A one-dimensional cluster ABCD with contact forces

The real line holds one particle A of mass 9, one particle B of mass 2, one particle C of mass 2 and one particle D of mass 2. H = Σpᵢ²/2mᵢ + Σgᵢⱼδ(xᵢ − xⱼ) over six pairs (ħ = 1), where g(AB) = −3, g(AC) = 1, g(AD) = −1, g(BC) = −2, g(BD) = −4 and g(CD) = −1. Is ABCD stable, and where is the bottom E of its spectrum?

Decimal bounds, including those on the margin of stability, are rounded outwards (lower ones down, upper ones up). Percentages come from the printed bounds.

A pair of reduced mass μ has the cusp exp(−κ|x|), with κ = −μg: κ(AB) = 3 × 18/11 = 54/11, κ(AC) = −1 × 18/11 = −18/11, κ(AD) = 1 × 18/11 = 18/11, κ(BC) = 2 × 1 = 2, κ(BD) = 4 × 1 = 4 and κ(CD) = 1 × 1 = 1. So AB is bound at −½ × 54/11 × 3 = −81/11, AD is bound at −½ × 18/11 × 1 = −9/11, BC is bound at −½ × 2 × 2 = −2, BD is bound at −½ × 4 × 4 = −8 and CD is bound at −½ × 1 × 1 = −1/2.

Hall–Post: the internal kinetic energy is the sum of the pairs' relative ones with weights (mᵢ + mⱼ)/15, and each weight divides that pair's energy. Dropping the AC repulsion leaves E ≥ −(81/11)/(11/15) − (9/11)/(11/15) − 2/(4/15) − 8/(4/15) − (1/2)/(4/15) = −48915/968 ≥ −50.5321.

Barta: E is at least the least Hψ/ψ of any positive ψ. The product ψ of the six cusps cancels every δ, and decays in each gap at the rate a = Σκ of the pairs spanning it. With vᵢ = −∂ᵢ ln ψ/mᵢ, the twelve orderings up to reflection have
ordering | a | v | Hψ/ψ = −Σ½mv² | probability, rounded to sum to 1
ABCD | 54/11, 6, 73/11 | −6/11, −6/11, −7/22, 73/22 | −3085/242 | 0.0498
ABDC | 54/11, 6, 15/11 | −6/11, −6/11, 51/22, 15/22 | −1809/242 | 0.2425
ACBD | 54/11, 105/11, 73/11 | −6/11, −51/22, 16/11, 73/22 | −4801/242 | 0.0313
ACDB | 54/11, 105/11, 120/11 | −6/11, −51/22, −15/22, 60/11 | −8937/242 | 0.0191
ADBC | 54/11, 91/11, 15/11 | −6/11, −37/22, 38/11, 15/22 | −4009/242 | 0.1759
ADCB | 54/11, 91/11, 120/11 | −6/11, −37/22, −29/22, 60/11 | −8629/242 | 0.0220
BACD | 120/11, 6, 73/11 | −60/11, 6/11, −7/22, 73/22 | −10213/242 | 0.0224
BADC | 120/11, 6, 15/11 | −60/11, 6/11, 51/22, 15/22 | −8937/242 | 0.1092
BCAD | 120/11, 91/11, 73/11 | −60/11, 29/22, 2/11, 73/22 | −10321/242 | 0.0163
BDAC | 120/11, 105/11, 15/11 | −60/11, 15/22, 10/11, 15/22 | −8325/242 | 0.0686
CABD | 15/11, 105/11, 73/11 | −15/22, −10/11, 16/11, 73/22 | −4189/242 | 0.1128
CBAD | 15/11, 91/11, 73/11 | −15/22, −38/11, 2/11, 73/22 | −5701/242 | 0.1301
The least value, in BCAD, proves E ≥ −10321/242 ≥ −42.6488. The probabilities go as 1/Πa, and averaging with their unrounded values gives E ≤ −20.5202.

The v need not be a gradient. Squaring ∂ᵢ + mᵢvᵢ proves E ≥ −max Σ½mv² whenever the separation speeds of two neighbours, before and after their exchange, add up to at least −2g: 6 for AB, −2 for AC, 2 for AD, 4 for BC, 8 for BD and 2 for CD. The optimum rounds to this, with v reversed and negated in mirror images.
ordering | v | Σ½mv²
ABCD | −1.19, 0.32, 0.97, 4.07 | 23.98065
ABDC | −1.3, 0.29, 3.34, 2.24 | 23.8623
ACBD | −0.5, −2.52, 0.83, 3.96 | 23.8459
ACDB | −0.32, −2.23, −0.61, 4.26 | 23.9534
ADBC | −0.96, −1.48, 3.47, 2.34 | 23.8541
ADCB | −0.67, −0.97, −0.59, 4.54 | 23.92065
BACD | −4.09, 0.4, −0.24, 2.52 | 23.8561
BADC | −4.22, 0.19, 2.07, 1.31 | 23.97185
BCAD | −4.04, 1.42, 0.06, 2.36 | 23.9238
BDAC | −4.55, 0.61, 0.73, 0.64 | 23.88225
CABD | −1, −0.98, 1.28, 4.12 | 23.9346
CBAD | −1.81, −3.27, 0.47, 2.99 | 23.90315
In CBAD, for instance, CB has −1.46 + 5.46 = 4 with BCAD, BA has 3.74 + 2.26 = 6 with CABD and AD has 2.52 − 0.52 = 2 with CBDA. Hence E ≥ −23.98065.

For an upper bound, let the rate in a gap depend freely on the two groups that it separates: a = 7.6 for A–BCD, 9.5 for B–ACD, 2.8 for C–ABD, 7 for D–ABC, 7.8 for AB–CD, 9.7 for AC–BD and 9.5 for AD–BC.
ordering | probability | v | Σ½mv² | contacts Σga
ABCD | 0.0587 | −38/45, −0.1, 0.4, 3.5 | 15.63 | −22.8 − 15.6 − 7 = −45.4
ABDC | 0.1468 | −38/45, −0.1, 2.5, 1.4 | 11.43 | −22.8 − 31.2 − 2.8 = −56.8
ACBD | 0.0472 | −38/45, −1.05, 1.35, 3.5 | 18.38 | 7.6 − 19.4 − 28 = −39.8
ACDB | 0.0348 | −38/45, −1.05, 0.1, 4.75 | 26.88 | 7.6 − 9.7 − 38 = −40.1
ADBC | 0.1205 | −38/45, −0.95, 3.35, 1.4 | 17.29 | −7.6 − 38 − 5.6 = −51.2
ADCB | 0.0355 | −38/45, −0.95, 0, 4.75 | 26.67 | −7.6 − 9.5 − 19 = −36.1
BACD | 0.0470 | −4.75, 17/90, 0.4, 3.5 | 35.13 | −28.5 + 7.8 − 7 = −27.7
BADC | 0.1174 | −4.75, 17/90, 2.5, 1.4 | 30.93 | −28.5 − 7.8 − 2.8 = −39.1
BCAD | 0.0386 | −4.75, 0, 5/18, 3.5 | 35.16 | −19 + 9.5 − 7 = −16.5
BDAC | 0.0944 | −4.75, −0.1, 23/30, 1.4 | 27.18 | −38 − 9.7 + 2.8 = −44.9
CABD | 0.1282 | −1.4, −23/30, 1.35, 3.5 | 18.68 | 2.8 − 29.1 − 28 = −54.3
CBAD | 0.1309 | −1.4, −3.35, 5/18, 3.5 | 25.78 | −5.6 − 28.5 − 7 = −41.1
The unrounded entries give E ≤ −22.4347, and sums of 3, 8 and 24 such functions give −22.5432, −22.8148 and −22.9284 (0.70 s).

Against E ≤ −22.9284, relative gaps are 120% for Hall–Post, 86% for Barta and 4.3% for the unrounded v, whose bound is −23.9076 (20 ms). Dropping the AC repulsion lowers that to −25.806. Uncertified, the optimum's multipliers (and the trial state) give probability 0.130 (0.136) to CBAD, 0.122 (0.133) to CABD and 0.093 (0.127) to ABDC, the trial state's three likeliest orderings, while ⟨δ⟩ is 5.92 (5.75) for AB, 1.38 (1.79) for AC, 3.84 (4.13) for AD, 2.81 (2.45) for BC, 4.94 (4.82) for BD and 2.24 (2.19) for CD.

The same bound on the fragments gives thresholds of at least −20.5350 for C + ABD, at least −12.3679 for A + BCD, at least −9.1297 for D + ABC, −8 for AC + BD, −173/22 for AB + CD, −31/11 for AD + BC and at least −1.2943 for B + ACD. So ABCD is stable, by at least 2.3934, or about 10% of |E|.